H₄³⁺ as an irregular planar cluster: a two-sided bound from Temple's inequality, with the next level bounded by Sturmians

An electron moves around these fixed nuclei, with positions (x, y, z) in bohr:
  1: charge 1 at (−0.6, 1, 0)
  2: charge 1 at (−0.9, −0.4, 0)
  3: charge 1 at (0.2, −0.9, 0)
  4: charge 1 at (1.4, 0.3, 0)
E is the ground-state energy. In atomic units, without the constant repulsion between the nuclei, H = −∇²/2 + V, where V is the sum over the nuclei of −(charge)/(distance from the nucleus). Write Δ for ∇².
A variational calculation with many Gaussians gives E ≈ −2.5645 (computed). It guides the search, but the proof does not rely on it. The task is to bound E from both sides, without a basis set. Proved bounds are rounded outwards at each step, and the window comes from the printed bounds.

Let E₁ be the next level among states that are even in z, as the lowest one is. On these states (H − E)(H − E₁) ≥ 0, as no level lies between. For a trial state with mean ⟨H⟩ < E₁ and variance σ² = ⟨H²⟩ − ⟨H⟩², that gives
  ⟨H⟩ − σ²/(E₁ − ⟨H⟩) ≤ E ≤ ⟨H⟩ (Temple's inequality).
E₁ may be replaced by a proved lower bound that is still above ⟨H⟩, but not by a variational estimate, which is too high. So first bound E₁ from below.

Let T = (k² − ∇²)/2. By the Birman–Schwinger principle, H has as many levels below −k²/2 as −kT⁻¹V has eigenvalues above k. For one nucleus of charge Z, that operator's eigenvalues are Z/n, and its eigenfunctions are the Sturmians of shell n, which are hydrogen-like orbitals that all have the exponent k. Keep the shells n ≤ N on each nucleus, and raise its other eigenvalues to Z/(N + 1). In the inner product ⟨f|T|g⟩, that gives
  −kT⁻¹V ≤ C + F,
where the number C is the sum of Z/(N + 1) over the nuclei, and F is the sum of Z(1/n − 1/(N + 1)) times the projection on each shell that is kept. F has finite rank, so its eigenvalues are those of a small matrix of the Sturmians' overlaps. These are polynomials times exponentials, such as (1 + kR) exp(−kR) for two 1s Sturmians a distance R apart. If C plus F's second largest eigenvalue on these states is at most k, then E₁ ≥ −k²/2. Here are the smallest such k, rounded up, as shells are added:
  N | size of the matrix | C | k | F's two largest eigenvalues | −k²/2, rounded down
  1 | 4 | 2.000 | 2.5 | 0.635, 0.499 | −3.13
  2 | 16 | 1.333 | 2.05 | 1.111, 0.709 | −2.11
  3 | 40 | 1.000 | 1.94 | 1.457, 0.929 | −1.89
At k = 1.94, the condition was verified in interval arithmetic, which proves E₁ ≥ −1.89.

Terms that are alike share a coefficient, and are written as sums:
  Σ is over all the nuclei
  Σ_A is over nucleus 1
  Σ_B is over nucleus 2
  Σ_K is over the pair (2, 3), 1.2 apart
  Σ_L is over the pair (1, 2), 1.4 apart
  Σ_M is over the pair (3, 4), 1.7 apart
  Σ_N is over the pair (1, 3), 2.1 apart
  Σ_O is over the pair (1, 4), 2.1 apart
  Σ_P is over the pair (2, 4), 2.4 apart
Inside a sum, a is the electron's distance from the first nucleus and b from the second. So |∇a| = 1 and Δa = 2/a, and c = ∇a·∇b is the cosine of the angle between the directions to the two nuclei. Also r² = x² + y² + z².

Now take ψ = P, with P a combination of Slater-like functions, so that Hψ = VP − ΔP/2. The variance is the mean square of Hψ/ψ − ⟨H⟩, the deviation of the local energy. The tables of regions show where that is large, but do not steer the search. Each round scans a fixed list of functions, with exponents and constants sized from the variational calculation, skipping any that are nearly combinations of those in use. Of the candidates that do not raise ⟨H⟩ too far, it keeps the one that gives the least σ². The others shown are sampled afterwards, favouring a low σ² or ⟨H⟩ but leaving out near-ties with the one kept. These rounds are only computed, and the last state is then treated rigorously.

Using the computed E, draw an exponent at random near 0.9√(−2E), and round it. Start with equal orbitals on all the nuclei, P = Σ(exp(−2a)).
Then ⟨H⟩ ≈ −2.37 and σ² ≈ 1.9. Temple's correction is about 1.9/0.48 ≈ 4.0.

Round 1. The variance comes from these regions:
  region | probability | share of σ² | mean deviation there
  within 0.5 of nucleus 1 | 6% | 23% | 1.4
  within 0.5 of nucleus 2 | 8% | 17% | 0.7
  within 0.5 of nucleus 3 | 7% | 18% | 0.9
  within 0.5 of nucleus 4 | 6% | 28% | 1.9
  in between | 72% | 14% | −0.4
  over 2 from every nucleus | 1% | under 0.5% | −0.20
Some of the candidates have these Laplacians:
  f = exp(−2√(3 + r²)), Δf = (4r²/(3 + r²) + 2r²/((3 + r²)√(3 + r²)) − 6/√(3 + r²)) exp(−2√(3 + r²)).
  f = Σ_O((a + b) exp(−a − b)), Δf = Σ_O((2/a + 2/b − 8 − 2a/b − 2b/a + 2a + 2b − 4c + 2ac + 2bc) exp(−a − b)).
  f = y² exp(−3√(1 + r²)), Δf = (2 + 9r²y²/(1 + r²) + 3r²y²/((1 + r²)√(1 + r²)) − 21y²/√(1 + r²)) exp(−3√(1 + r²)).
  f = Σ_N(exp(−2b)/(3 + a)), Δf = Σ_N((−4/(b(3 + a)) + 4/(3 + a) − 2/(a(3 + a)²) + 4c/(3 + a)² + 2/(3 + a)³) exp(−2b)).
With the coefficients that minimize σ² for each of the 90 candidates, the results include:
  function | its coefficient | ⟨H⟩ | σ²
  exp(−2√(3 + r²)) | 39 | −2.525 | 0.0914
  Σ_O((a + b) exp(−a − b)) | 6.3 | −2.324 | 0.206
  y² exp(−3√(1 + r²)) | 32 | −2.282 | 1.25
  Σ_N(exp(−2b)/(3 + a)) | 1.8 | −2.388 | 1.89
Keep exp(−2√(3 + r²)). Rounded, P = Σ(exp(−2a)) + 40 exp(−2√(3 + r²)).
Then ⟨H⟩ ≈ −2.52 and σ² ≈ 0.091. Temple's correction is about 0.091/0.63 ≈ 0.14.

Round 2. The variance comes from these regions:
  region | probability | share of σ² | mean deviation there
  within 0.5 of nucleus 1 | 3% | 6% | −0.11
  within 0.5 of nucleus 2 | 5% | 17% | −0.5
  within 0.5 of nucleus 3 | 5% | 13% | −0.5
  within 0.5 of nucleus 4 | 2% | 17% | 0.3
  in between | 83% | 45% | 0.05
  over 2 from every nucleus | 2% | 2% | 0.30
Some of the candidates have these Laplacians:
  f = Σ_M((b² − a²) exp(−6b)), Δf = Σ_M((12a²/b − 36b − 36a² + 24ac + 36b²) exp(−6b)).
  f = Σ_B(a exp(−6a)), Δf = Σ_B((2/a − 24 + 36a) exp(−6a)).
  f = Σ_K(exp(−1.5a − 1.5b)), Δf = Σ_K((−3/a − 3/b + 4.5 + 4.5c) exp(−1.5a − 1.5b)).
  f = Σ_K(exp(−a − b)), Δf = Σ_K((−2/a − 2/b + 2 + 2c) exp(−a − b)).
With the coefficients that minimize σ² for each of the 89 candidates, the results include:
  function | its coefficient | ⟨H⟩ | σ²
  Σ_M((b² − a²) exp(−6b)) | 0.049 | −2.528 | 0.0763
  Σ_B(a exp(−6a)) | 0.27 | −2.526 | 0.0901
  Σ_K(exp(−1.5a − 1.5b)) | 3.3 | −2.542 | 0.0589
  y² exp(−3√(1 + r²)) | 5.4 | −2.525 | 0.0869
  Σ_K(exp(−a − b)) | 3.9 | −2.551 | 0.0439
Keep Σ_K(exp(−a − b)). Rounded, P = Σ(exp(−2a)) + 40 exp(−2√(3 + r²)) + 4 Σ_K(exp(−a − b)).
Then ⟨H⟩ ≈ −2.551 and σ² ≈ 0.044. Temple's correction is about 0.044/0.66 ≈ 0.067.

Round 3. The variance comes from these regions:
  region | probability | share of σ² | mean deviation there
  within 0.5 of nucleus 1 | 2% | 12% | −0.36
  within 0.5 of nucleus 2 | 7% | 10% | −0.16
  within 0.5 of nucleus 3 | 7% | 7% | −0.11
  within 0.5 of nucleus 4 | 1% | 14% | 0.1
  in between | 81% | 54% | 0.03
  over 2 from every nucleus | 2% | 3% | 0.27
Some of the candidates have these Laplacians:
  f = Σ_P((b² − a²) exp(−3b)), Δf = Σ_P((6a²/b − 18b − 9a² + 12ac + 9b²) exp(−3b)).
  f = Σ_N((a − b)² exp(−a − b)), Δf = Σ_N((4(a − b)/a − 2(a − b)²/a − 4(a − b)/b − 2(a − b)²/b + 4(1 − c) + 2(1 + c)(a − b)²) exp(−a − b)).
  f = z² exp(−2√(3 + r²))/(3 + r²), Δf = (2/(3 + r²) − 14z²/((3 + r²)√(3 + r²)) − 14z²/(3 + r²)² + 4r²z²/(3 + r²)² + 10r²z²/((3 + r²)²√(3 + r²)) + 8r²z²/(3 + r²)³) exp(−2√(3 + r²)).
  f = x² exp(−3√(1 + r²)), Δf = (2 + 9r²x²/(1 + r²) + 3r²x²/((1 + r²)√(1 + r²)) − 21x²/√(1 + r²)) exp(−3√(1 + r²)).
  f = Σ_O((a − b)² exp(−a − b)), Δf = Σ_O((4(a − b)/a − 2(a − b)²/a − 4(a − b)/b − 2(a − b)²/b + 4(1 − c) + 2(1 + c)(a − b)²) exp(−a − b)).
  f = exp(−2√(1 + r²)), Δf = (4r²/(1 + r²) + 2r²/((1 + r²)√(1 + r²)) − 6/√(1 + r²)) exp(−2√(1 + r²)).
  f = Σ_K(exp(−2a − b)), Δf = Σ_K((−4/a − 2/b + 5 + 4c) exp(−2a − b)).
With the coefficients that minimize σ² for each of the 88 candidates, the results include:
  function | its coefficient | ⟨H⟩ | σ²
  Σ_P((b² − a²) exp(−3b)) | 0.043 | −2.553 | 0.0353
  Σ_N((a − b)² exp(−a − b)) | 0.29 | −2.551 | 0.0424
  z² exp(−2√(3 + r²))/(3 + r²) | −29 | −2.556 | 0.0327
  x² exp(−3√(1 + r²)) | 12 | −2.554 | 0.0316
  Σ_O((a − b)² exp(−a − b)) | −0.16 | −2.551 | 0.0434
  exp(−2√(1 + r²)) | no gain (meaning under about 1%)
  Σ_K(exp(−2a − b)) | no gain
Keep x² exp(−3√(1 + r²)). Rounded, P = Σ(exp(−2a)) + 37 exp(−2√(3 + r²)) + 4 Σ_K(exp(−a − b)) + 10x² exp(−3√(1 + r²)).
Then ⟨H⟩ ≈ −2.554 and σ² ≈ 0.032. Temple's correction is about 0.032/0.66 ≈ 0.048.

Round 4. The variance comes from these regions:
  region | probability | share of σ² | mean deviation there
  within 0.5 of nucleus 1 | 2% | 15% | −0.35
  within 0.5 of nucleus 2 | 7% | 9% | −0.09
  within 0.5 of nucleus 3 | 7% | 10% | −0.13
  within 0.5 of nucleus 4 | 2% | 13% | 0.11
  in between | 80% | 50% | 0.02
  over 2 from every nucleus | 2% | 3% | 0.24
Some of the candidates have these Laplacians:
  f = Σ_N(exp(−1.5a − 1.5b)), Δf = Σ_N((−3/a − 3/b + 4.5 + 4.5c) exp(−1.5a − 1.5b)).
  f = Σ_N(exp(−a − b)/(a + b)), Δf = Σ_N((−2/(a(a + b)) − 2/(b(a + b)) + 2(1 + c)/(a + b) − 2/(a(a + b)²) − 2/(b(a + b)²) + 4(1 + c)/(a + b)² + 4(1 + c)/(a + b)³) exp(−a − b)).
  f = Σ_M((b − a) exp(−2b)), Δf = Σ_M((−2/a + 2/b − 8 + 4a/b − 4a + 4b + 4c) exp(−2b)).
  f = Σ_A(a exp(−6a)), Δf = Σ_A((2/a − 24 + 36a) exp(−6a)).
With the coefficients that minimize σ² for each of the 87 candidates, the results include:
  function | its coefficient | ⟨H⟩ | σ²
  Σ_K(exp(−2a − b)) | no gain
  Σ_N(exp(−1.5a − 1.5b)) | 6.6 | −2.5589 | 0.0225
  Σ_N(exp(−a − b)/(a + b)) | 5.0 | −2.5587 | 0.0230
  Σ_M((b − a) exp(−2b)) | 0.13 | −2.5553 | 0.0270
  Σ_A(a exp(−6a)) | 0.30 | −2.5538 | 0.0308
Keep Σ_N(exp(−1.5a − 1.5b)). Rounded, P = Σ(exp(−2a)) + 37 exp(−2√(3 + r²)) + 4 Σ_K(exp(−a − b)) + 15x² exp(−3√(1 + r²)) + 7 Σ_N(exp(−1.5a − 1.5b)).
Then ⟨H⟩ ≈ −2.559 and σ² ≈ 0.023. Temple's correction is about 0.023/0.67 ≈ 0.034.

Round 5. The variance comes from these regions:
  region | probability | share of σ² | mean deviation there
  within 0.5 of nucleus 1 | 3% | 12% | −0.14
  within 0.5 of nucleus 2 | 7% | 23% | −0.16
  within 0.5 of nucleus 3 | 7% | 15% | −0.05
  within 0.5 of nucleus 4 | 2% | 10% | 0.03
  in between | 80% | 37% | 0.02
  over 2 from every nucleus | 1% | 3% | 0.20
Some of the candidates have these Laplacians:
  f = Σ_B(exp(−2a)), Δf = Σ_B((4 − 4/a) exp(−2a)).
  f = Σ_P(exp(−3a − 3b)), Δf = Σ_P((−6/a − 6/b + 18 + 18c) exp(−3a − 3b)).
  f = Σ_P(b² exp(−2a)), Δf = Σ_P((6 − 4b²/a + 4b² − 8bc) exp(−2a)).
  f = Σ_K(b² exp(−2a)), Δf = Σ_K((6 − 4b²/a + 4b² − 8bc) exp(−2a)).
  f = Σ_L(exp(−a − 2b)), Δf = Σ_L((−2/a − 4/b + 5 + 4c) exp(−a − 2b)).
  f = Σ_P(exp(−2a)/(3 + b)), Δf = Σ_P((−4/(a(3 + b)) + 4/(3 + b) − 2/(b(3 + b)²) + 4c/(3 + b)² + 2/(3 + b)³) exp(−2a)).
With the coefficients that minimize σ² for each of the 86 candidates, the results include:
  function | its coefficient | ⟨H⟩ | σ²
  Σ_B(exp(−2a)) | 0.51 | −2.5601 | 0.0168
  Σ_P(exp(−3a − 3b)) | no gain
  Σ_P(b² exp(−2a)) | 0.058 | −2.5593 | 0.0192
  Σ_K(b² exp(−2a)) | 0.16 | −2.5592 | 0.0196
  Σ_L(exp(−a − 2b)) | 1.8 | −2.5607 | 0.0151
  Σ_P(exp(−2a)/(3 + b)) | 2.7 | −2.5602 | 0.0168
Keep Σ_L(exp(−a − 2b)). Rounded, P = Σ(exp(−2a)) + 40 exp(−2√(3 + r²)) + 4 Σ_K(exp(−a − b)) + 15x² exp(−3√(1 + r²)) + 8 Σ_N(exp(−1.5a − 1.5b)) + 2 Σ_L(exp(−a − 2b)).
Then ⟨H⟩ ≈ −2.561 and σ² ≈ 0.015. Temple's correction is about 0.015/0.67 ≈ 0.022.
One more round still finds a gain, but only five rounds were planned, so stop here.

For the last state kept, integration with interval arithmetic on boxes, with separate bounds at the nuclei and far away, gives −2.5618 ≤ ⟨H⟩ ≤ −2.5597 and σ² ≤ 0.0157. Temple's correction is at most 0.0157/0.669 ≤ 0.0235, which proves −2.5853 ≤ E ≤ −2.5597, a window of 0.026.